Sums of squares for the gap of a 4-state chain with a matrix-product ground state

On an infinite chain with the states |0⟩, |1⟩, |2⟩, |3⟩, Ω has amplitudes ⋯A(s₁)A(s₂)⋯, where
A(0) = [[2,0], [−1,−1]]
A(1) = [[0,0], [1,0]]
A(2) = [[1,−1], [−2,0]]
A(3) = [[2,−1], [−1,0]]
In H = Σhᵢ, each h = 2P₁ + 3P₂ acts on 2 adjacent sites. The P's project on the spans of these vectors:
P₁: |11⟩
P₂: |03⟩ − |32⟩; |21⟩ − |31⟩; |01⟩ − |12⟩ + |13⟩; |10⟩ − |22⟩ + |23⟩; |01⟩ + |03⟩ − |21⟩ − |33⟩; |01⟩ + |10⟩ + |12⟩ − |13⟩; |02⟩ − |03⟩ − |10⟩ − |21⟩ − |31⟩; |10⟩ + |20⟩ − |21⟩ − |30⟩ − |31⟩; |00⟩ + |02⟩ − |03⟩ + |12⟩ + |20⟩ − |30⟩; |02⟩ − |12⟩ + |20⟩ + |21⟩ − |23⟩ + |31⟩; |00⟩ − |02⟩ − |13⟩ − |20⟩ + |21⟩ − |22⟩ + |33⟩
Bound the bulk gap Δ.

All bounds are rounded outwards (lower ones down, upper ones up). The percentage width comes from the printed bounds, as does the percentage after “at least”, which is rounded down.

The entries of A(s₁)A(s₂) give the 2-site states that occur in Ω:
(1,1): 4|00⟩ + 2|02⟩ + 4|03⟩ + 3|20⟩ − |21⟩ + 3|22⟩ + 3|23⟩ + 5|30⟩ − |31⟩ + 4|32⟩ + 5|33⟩
(1,2): −2|02⟩ − 2|03⟩ + |20⟩ − |22⟩ − |23⟩ + |30⟩ − 2|32⟩ − 2|33⟩
(2,1): −|00⟩ − |01⟩ + |02⟩ − |03⟩ + 2|10⟩ + |12⟩ + 2|13⟩ − 4|20⟩ − 2|22⟩ − 4|23⟩ − 2|30⟩ − |32⟩ − 2|33⟩
(2,2): |00⟩ + |02⟩ + |03⟩ − |12⟩ − |13⟩ + 2|22⟩ + 2|23⟩ + |32⟩ + |33⟩
They span 4 of 16 dimensions. Products of length 1 span all 2×2 matrices and 2 sites have exactly 4 zero-energy states. So on any longer stretch those differ only by their end indices, and Ω is the infinite chain's only one.

The transfer map E(X) = ΣA(s)XA(s)ᵀ is [[9,−3,−3,2], [−6,−2,3,0], [−6,3,−2,0], [7,1,1,1]] on X₁₁,X₁₂,X₂₁,X₂₂. From (x + 5)(x − 13)(x² + 2x − 5) = 0 its top eigenvalue is λ = 13, with left eigenvector L = [[72,−17], [−17,12]] and right R = [[2,−1], [−1,1]]. The next in modulus is −5, so the correlation length is 1.05.

One site has density matrix [[656,−80,609,834], [−80,24,−99,−109], [609,−99,660,845], [834,−109,845,1130]]/2470. A single mode Σₓe^(ikx)(Oₓ − ⟨O⟩)Ω is orthogonal to Ω, so Δ is at most its energy f/S, where f and S are the Fourier sums over all x of ⟨O₀†HOₓ⟩ and of the connected Cₓ = ⟨O₀†Oₓ⟩. Cₓ and S come from unrounded values. The 9 best distinct bounds from the |s⟩⟨t|, with k the best multiple of π/2 or π/3 for each O:
O | ⟨O⟩ | C₀, C₁, C₂ | f | k | S | Δ ≤
|0⟩⟨0| | 0.266 | 0.195, 0.0158, −0.00422 | 0.5579 + 0.2282 cos k | π | 0.1520 | 2.17
|0⟩⟨1| | −8/247 | 0.00867, −0.00254, 0.000724 | 0.0255 − 0.00564 cos k | π | 0.0159 | 1.96
|0⟩⟨2| | 0.247 | 0.206, −0.0198, 0.00941 | 0.503 + 0.188 cos k | π | 0.276 | 1.15
|0⟩⟨3| | 0.338 | 0.343, 0.00437, 0.000154 | 0.8841 + 0.4165 cos k | π | 0.3363 | 1.40
|2⟩⟨0| | 0.247 | 0.205, −0.0198, 0.00941 | 0.668 + 0.0928 cos k | π | 0.274 | 2.10
|2⟩⟨1| | −99/2470 | 0.00811, −0.0000182, −0.000181 | 0.03144 + 0.0002926 cos k | 2π/3 | 0.008466 | 3.70
|2⟩⟨2| | 66/247 | 0.196, 0.0154, −0.00408 | 0.715 + 0.157 cos k | 2π/3 | 0.187 | 3.41
|2⟩⟨3| | 13/38 | 0.340, 0.00302, 0.000361 | 1.166 + 0.2384 cos k | π | 0.3365 | 2.76
|3⟩⟨1| | −0.0441 | 0.00777, 0.000700, −0.000261 | 0.0296 + 0.0107 cos k | 2π/3 | 0.00762 | 3.19
Optimizing a plane wave of one tensor B that replaces the A's on 1, 2, 3, 4 sites (12, 48, 192, 768 parameters, 4 s) gives Δ ≤ 0.361, 0.339, 0.338, 0.338 at k = π.

Lower bounds. Let εₘ be the least nonzero level of m consecutive terms with open ends. Terms more than 1 apart commute, so their products are ≥ 0, and ‖h‖ ≤ 3. Squaring the block and adding its translates, as Knabe did, then gives Δ ≥ (mεₘ − 3)/(m − 1), which no length below makes positive. More flexibly, a semidefinite program makes Σᵢⱼhᵢhⱼ/(m − |i − j|) − γΣhᵢ/m + Y⊗1 − 1⊗Y ≥ 0 on the block, where Y acts on the excited states of m − 1 terms, within each class of strings that they connect. Over all translates Y cancels and only distant products are missing, so H² ≥ γH and Δ ≥ γ.
m | largest matrix | εₘ ≥ | unknowns in Y | γ | seconds
2 | 63 | 0.6751 | 67 | fails (≈ −0.19) | 0.08
3 | 255 | 0.5719 | 1771 | 0.324 | 5

What mattered at m = 3. Each version of that inequality is limited by a worst block state (uncertified), whose products at distance 0, 1, … add up to about the best γ, in units of its energy. With Y = 0 it has 26, 51, 23% of its energy on successive terms, whereas Y forces equal shares.
version | % of its energy in the leading parts of h | products by distance | γ
Y = 0 | P₂: 96, P₁: 4 | 2.964, −3.616, 0.115 | none
no products beyond distance 1 | P₂: 99, P₁: 1 | 2.9893, −2.9887 | 0.000670
full | P₂: 99, P₁: 1 | 2.991, −2.796, 0.129 | 0.324
The best trial state puts 1, 99% of its energy in P₁, P₂.

So 0.324 ≤ Δ ≤ 0.338, a width of 4.1% of the upper bound. The level ε₃ exceeds Δ by at least 69%. A ring of 7 sites has gap 0.422 (uncertified), but these bounds are for the infinite chain.